The magnetization curve of the spin-1 Heisenberg diamond chain with bonds between its nodes

Each cell n ∈ ℤ has spins aₙ, bₙ and cₙ of length 1 (ħ = 1), and

H = H₀ − h Sᶻ_total, with H₀ = Σₙ [aₙ·bₙ + aₙ·cₙ + bₙ·aₙ₊₁ + cₙ·aₙ₊₁ + bₙ·cₙ + aₙ·aₙ₊₁].

Bound M, the ground state's Sᶻ per cell, for h ≥ 0.

Bounds on energies, M and h are rounded outwards (lower ones down, upper ones up). Widths come from the printed bounds.

Let e(h) be the ground-state energy per cell. At h = 2.25, the translates of

K = a₁·b₁ + a₁·c₁ + b₁·a₂ + c₁·a₂ + b₁·c₁ + a₁·a₂ − 1.125 aᶻ₁ − 1.125 aᶻ₂ − 2.25 bᶻ₁ − 2.25 cᶻ₁

add up to H. The lowest sectors of K begin at −5.330 for total Sᶻ = 0 (19 states), −6.011 for 1 (16), −5.5 for 2 (10) and −3.625 for 3 (4). So e(2.25) ≥ −6.011.

Below, L ≤ e comes in the same way from clusters of up to seven spins, with optimized weights. These are separate certificates, which are not printed, and L(2.25) = −5.715 improves on the bound from K. A matrix-product state with ⟨H₀⟩ ≤ ε and magnetization m (both rounded safely) gives e ≤ U = ε − hm, rounded up. Reversing all spins shows that M ≥ 0 for h > 0. A ground state at h is a trial state at h′, so (h′ − h)M ≤ U(h) − L(h′), and the best h′ on each side gives the last column. A cluster certificate proves M = 3 for h > 8.001.

h | ε | m | U | L | proved M
0 | −3.401 | 0 | −3.401 | −3.50001 | within ±0.69
0.75 | −3.1362 | 1 | −3.8862 | −3.917 | 0.51 to 1.12
1.5 | −3.1362 | 1 | −4.6362 | −4.724 | 0.95 to 1.44
2.25 | −2.3817 | 1.4329 | −5.6057 | −5.715 | 1.17 to 1.71
3 | −1.8624 | 1.6278 | −6.7458 | −6.887 | 1.37 to 1.94
3.75 | −0.5712 | 2 | −8.0712 | −8.195 | 1.57 to 2.09
4.5 | −0.5712 | 2 | −9.5712 | −9.664 | 1.83 to 2.18
5.25 | 0.1186 | 2.134 | −11.0849 | −11.203 | 1.92 to 2.40
6 | 1.3024 | 2.3447 | −12.7658 | −12.896 | 2.08 to 2.55
6.75 | 2.6291 | 2.5529 | −14.6029 | −14.674 | 2.27 to 2.76
7.5 | 3.9479 | 2.738 | −16.5871 | −16.667 | 2.55 to 2.89
8.25 | 6 | 3 | −18.75 | −18.75 | 3

The trial states stay at m ≈ 1 (1/3 of saturation) from h = 0.75 to 1.5, but with U − L up to 0.0878 there, M is held only loosely. The trial state at h = 0.75 has, averaged over n, ⟨aᶻₙ⟩ = −0.633, ⟨bᶻₙ⟩ = 0.817, ⟨cᶻₙ⟩ = 0.817, ⟨aₙ·bₙ⟩ = −1.191, ⟨aₙ·cₙ⟩ = −1.191, ⟨bₙ·aₙ₊₁⟩ = −1.191, ⟨cₙ·aₙ₊₁⟩ = −1.191, ⟨bₙ·cₙ⟩ = 1.000 and ⟨aₙ·aₙ₊₁⟩ = 0.627.

The trial states stay at m ≈ 2 (2/3 of saturation) from h = 3.75 to 4.5, but with U − L up to 0.1238 there, M is held only loosely. The trial state at h = 3.75 has, averaged over n, ⟨aᶻₙ⟩ = 0.042, ⟨bᶻₙ⟩ = 0.979, ⟨cᶻₙ⟩ = 0.979, ⟨aₙ·bₙ⟩ = −0.074, ⟨aₙ·cₙ⟩ = −0.074, ⟨bₙ·aₙ₊₁⟩ = −0.074, ⟨cₙ·aₙ₊₁⟩ = −0.074, ⟨bₙ·cₙ⟩ = 1.000 and ⟨aₙ·aₙ₊₁⟩ = −1.274.

At h = 1.5, the rows 0.75 and 2.25 give (−3.917 + 4.6362)/0.75 ≤ M ≤ (−4.6362 + 5.715)/0.75. That interval depends on the cluster (a run of sites in the order a₁, b₁, c₁, a₂, …) as follows.

best of up to three clusters of each length, by the sum of both L | L(0.75) | L(2.25) | M(1.5) | width, as a part of saturation | time
a₁…a₂ | −4.239 | −6.011 | 0.52 to 1.84 | 44% | 0.07 s
a₁…b₂ | −4.194 | −5.999 | 0.58 to 1.82 | 41% | 0.3 s
a₁…c₂ | −4.039 | −5.981 | 0.79 to 1.80 | 34% | 0.8 s
first table (up to 7 spins) | −3.917 | −5.715 | 0.95 to 1.44 | 16% | 1 s

The rounded table can't prove an exactly flat plateau, but it limits how wide one can be. A state of magnetization M has ⟨H₀⟩ ≥ L + hM for every row of the first table. To be a ground state it must lie at or below every trial energy, which is possible only between the fields listed here for chosen values of M.

M | ⟨H₀⟩ ≥ | lowest h | highest h
0 | −3.50001 | 0 | (−3.1362 + 3.50001)/1 ≤ 0.37
1 | −3.167 | (−3.167 + 3.401)/1 ≥ 0.23 | (−2.3817 + 3.167)/(1.4329 − 1) ≤ 1.82
2 | −0.664 | (−0.664 + 1.8624)/(2 − 1.6278) ≥ 3.21 | (1.3024 + 0.664)/(2.3447 − 2) ≤ 5.71